Where Temple's bound loses for ¹A₁, ³A₁ and ³B₂ in two electrons on charges 3/2, 1, 1 and 1 (square, R = 2 bohr)

Two electrons move in the continuum around fixed point charges: X(1), X(2), X(3) and X(4) go round a square of side R, where R = 2. In atomic units Ĥ = h₁ + h₂ + 1/r₁₂, with h = −∇²/2 − (3/2)/r_X(1) − 1/r_X(2) − 1/r_X(3) − 1/r_X(4). Energies omit the Coulomb energy among the centres, 2·1/2 + 2·(3/2)/2 + 1/2.828 + (3/2)/2.828 ≈ 3.384. The point group is C2v, with X(1) at (0, 0, 1.26), X(2) at (0, 1.41, −0.16), X(3) at (0, 0, −1.57) and X(4) at (0, −1.41, −0.16). In each of the sectors ¹A₁ (totally symmetric), ³A₁ and ³B₂ (transforming like y), the levels are E₀ ≤ E₁ ≤ …, with each multiplet counted once. How is a trial function's residual spread over kinetic energy, and what does weighting it gain?

Bounds are rounded outwards (lower ones and ρ down, upper ones up), and gaps and percentages come from the printed numbers. Gaps, w and w·m are rounded up, and shares of ‖r‖² down.

Certified lower bounds on the levels of h include −2.6041 (1a₁), −2.0480 (2a₁), −1.8712 (1b₂), −1.4230 (3a₁), −1.1780 (4a₁) and −1.0943 (2b₂). Their sums bound the levels of Ĥ, as the repulsion is positive. Bazley's projection, 1/r₁₂ ≥ (Q r₁₂ Q)⁻¹ with Q spanned by the pairs of 38 orbitals, restores part of it:

sector | some low configurations without repulsion | Bazley's E₀ ≥ | Bazley's E₁ ≥
¹A₁ | (1a₁)² −5.2082, 1a₁ 2a₁ −4.6521, (2a₁)² −4.0960 | −4.5563 | −3.9995
³A₁ | 1a₁ 2a₁ −4.6521, 1a₁ 3a₁ −4.0271, 1a₁ 4a₁ −3.7821 | −4.2270 | −3.6095
³B₂ | 1a₁ 1b₂ −4.4753, 2a₁ 1b₂ −3.9192, 1a₁ 2b₂ −3.6984 | −4.0376 | −3.4931

For a normalized ψ of K symmetrized correlated Gaussians, λ = ⟨Ĥ⟩ is an upper bound and r = (Ĥ − λ)ψ is the residual. If λ < ρ ≤ E₁, then (Ĥ − E₀)(Ĥ − ρ) ≥ 0, which gives Temple's E₀ ≥ λ − ‖r‖²/(ρ − λ). Even with half its kinetic energy, h is certified to stay above −4. So with T the electrons' kinetic energy and any s > 0, Ĥ + c ≥ (T + s)/2 for c = 8 + s/2. Dividing the product by Ĥ + c discounts the residual's short wavelengths, and gives the weighted bound E₀ ≥ λ − μ(ρ + c)/(ρ − λ) for a certified μ ≥ 2⟨r|(T + s)⁻¹|r⟩. Both norms are rounded up far enough to cover the rounding of λ.

Both norms come from m(t) = ⟨r|exp(−tT)|r⟩, in which kinetic energies above about 1/t are damped: ‖r‖² = m(0), and μ must be at least 2∫exp(−st)m(t)dt over t > 0. That integrand is convex, so trapezoids overestimate it, and any μ ≥ Σ w·m will do. The weight w is exp(−st) times the lengths of the intervals beside t, with 2/s for the unbounded one. Each sector's first table has m for several bases, and that sum for the largest, all rounded up. Its second compares some smaller bases' gaps with their error, estimated by the height δ of their λ above the best one.

¹A₁ has ρ = −4, s = 2 and c = 9:

t | m, K = 16 | m, K = 64 | m, K = 256 | w | w·m
0 | 0.773 | 0.180 | 0.0274 | 2.00×10⁻⁵ | 5.48×10⁻⁷
2×10⁻⁵ | not computed | not computed | 0.00210 | 0.000100 | 2.10×10⁻⁷
0.0001 | not computed | 0.0488 | 0.000775 | 0.000480 | 3.72×10⁻⁷
0.0005 | not computed | 0.0209 | 0.000261 | 0.00190 | 4.96×10⁻⁷
0.002 | 0.208 | 0.00814 | 9.59×10⁻⁵ | 0.00947 | 9.09×10⁻⁷
0.01 | 0.0791 | 0.00240 | 3.09×10⁻⁵ | 0.0471 | 1.46×10⁻⁶
0.05 | 0.0214 | 0.000556 | 8.25×10⁻⁶ | 0.172 | 1.42×10⁻⁶
0.2 | 0.00434 | 0.000109 | 1.52×10⁻⁶ | 0.637 | 9.69×10⁻⁷
1 | 0.000352 | 7.53×10⁻⁶ | 9.57×10⁻⁸ | 0.244 | 2.34×10⁻⁸

The sum is at most 6.41×10⁻⁶. With μ = 6.41×10⁻⁶ and λ = −4.5353537 the gap is 6.41×10⁻⁶·5/0.5353537 ≤ 0.0000599, against Temple's 0.0274/0.5353537 ≤ 0.0512. So E₀ ∈ [−4.5354136, −4.5353537].

K | λ | δ | ‖r‖² | μ | Temple gap/δ | weighted gap/δ
2 | −4.409 | 0.126 | 1.93 | 0.192 | 37 | 19
4 | −4.476 | 0.0594 | 1.68 | 0.112 | 59 | 20
8 | −4.509 | 0.0264 | 1.08 | 0.0417 | 80 | 16
32 | −4.5341 | 0.00125 | 0.448 | 0.00295 | 671 | 22
64 | −4.53517 | 0.000184 | 0.180 | 0.000439 | 1828 | 22

³A₁ has ρ = −3.61, s = 2 and c = 9:

t | m, K = 16 | m, K = 64 | m, K = 256 | w | w·m
0 | 0.839 | 0.172 | 0.0269 | 2.00×10⁻⁵ | 5.38×10⁻⁷
2×10⁻⁵ | not computed | not computed | 0.00175 | 0.000100 | 1.75×10⁻⁷
0.0001 | not computed | 0.0361 | 0.000522 | 0.000480 | 2.51×10⁻⁷
0.0005 | 0.388 | 0.0139 | 0.000194 | 0.00190 | 3.69×10⁻⁷
0.002 | 0.178 | 0.00484 | 8.17×10⁻⁵ | 0.00947 | 7.74×10⁻⁷
0.01 | 0.0538 | 0.00161 | 2.93×10⁻⁵ | 0.0471 | 1.39×10⁻⁶
0.05 | 0.0159 | 0.000458 | 7.61×10⁻⁶ | 0.172 | 1.31×10⁻⁶
0.2 | 0.00349 | 9.17×10⁻⁵ | 1.31×10⁻⁶ | 0.637 | 8.35×10⁻⁷
1 | 0.000224 | 5.41×10⁻⁶ | 9.00×10⁻⁸ | 0.244 | 2.20×10⁻⁸

The sum is at most 5.67×10⁻⁶. With μ = 5.67×10⁻⁶ and λ = −4.2216027 the gap is 5.67×10⁻⁶·5.39/0.6116027 ≤ 0.0000500, against Temple's 0.0269/0.6116027 ≤ 0.0440. So E₀ ∈ [−4.2216527, −4.2216027].

K | λ | δ | ‖r‖² | μ | Temple gap/δ | weighted gap/δ
4 | −4.165 | 0.0566 | 1.97 | 0.101 | 63 | 17
8 | −4.202 | 0.0196 | 1.34 | 0.0365 | 115 | 17
16 | −4.2165 | 0.00510 | 0.839 | 0.0105 | 271 | 18
32 | −4.2206 | 0.00100 | 0.404 | 0.00222 | 662 | 20
64 | −4.22146 | 0.000143 | 0.172 | 0.000322 | 1967 | 20

³B₂ has ρ = −3.494, s = 2 and c = 9:

t | m, K = 16 | m, K = 64 | m, K = 256 | w | w·m
0 | 0.526 | 0.135 | 0.0267 | 2.00×10⁻⁵ | 5.34×10⁻⁷
2×10⁻⁵ | not computed | not computed | 0.00157 | 0.000100 | 1.57×10⁻⁷
0.0001 | not computed | 0.0294 | 0.000534 | 0.000480 | 2.57×10⁻⁷
0.0005 | not computed | 0.0110 | 0.000179 | 0.00190 | 3.41×10⁻⁷
0.002 | 0.101 | 0.00427 | 7.09×10⁻⁵ | 0.00947 | 6.72×10⁻⁷
0.01 | 0.0406 | 0.00133 | 2.59×10⁻⁵ | 0.0471 | 1.22×10⁻⁶
0.05 | 0.0148 | 0.000385 | 7.27×10⁻⁶ | 0.172 | 1.26×10⁻⁶
0.2 | 0.00382 | 7.73×10⁻⁵ | 1.35×10⁻⁶ | 0.637 | 8.60×10⁻⁷
1 | 0.000276 | 4.67×10⁻⁶ | 7.47×10⁻⁸ | 0.244 | 1.83×10⁻⁸

The sum is at most 5.32×10⁻⁶. With μ = 5.32×10⁻⁶ and λ = −4.0322690 the gap is 5.32×10⁻⁶·5.506/0.5382690 ≤ 0.0000545, against Temple's 0.0267/0.5382690 ≤ 0.0497. So E₀ ∈ [−4.0323235, −4.0322690].

K | λ | δ | ‖r‖² | μ | Temple gap/δ | weighted gap/δ
2 | −3.903 | 0.129 | 1.68 | 0.194 | 32 | 20
4 | −3.985 | 0.0473 | 1.28 | 0.0722 | 55 | 17
8 | −4.018 | 0.0143 | 0.974 | 0.0270 | 130 | 20
16 | −4.0276 | 0.00467 | 0.526 | 0.00900 | 211 | 20
64 | −4.03215 | 0.000119 | 0.135 | 0.000269 | 2108 | 23

At most 2.72 m(t) of ‖r‖² can lie at kinetic energies T < 1/t, so the rest lies higher. That share is shown for the largest basis, using a lower bound on its ‖r‖². The table also gives the factors by which the error and the two norms fall as K grows, and the enclosure's width relative to the ionization energy (the ion's ground energy, from a separate trial function, less this level's upper bound: −2.603 + 4.535 = 1.932 for ¹A₁, −2.603 + 4.221 = 1.618 for ³A₁, −2.603 + 4.032 = 1.429 for ³B₂).

sector | share of ‖r‖² | K | δ falls by | μ by | ‖r‖² by | width | seconds for the largest basis
¹A₁ | 1 − 2.72·0.00210/0.0273 ≥ 79% at T > 50000 | 8 → 64 | 143 | 95 | 6.0 | 0.0031% | 77
³A₁ | 1 − 2.72·0.00175/0.0268 ≥ 82% at T > 50000 | 16 → 64 | 36 | 33 | 4.9 | 0.0031% | 81
³B₂ | 1 − 2.72·0.00157/0.0266 ≥ 83% at T > 50000 | 8 → 64 | 120 | 100 | 7.2 | 0.0038% | 80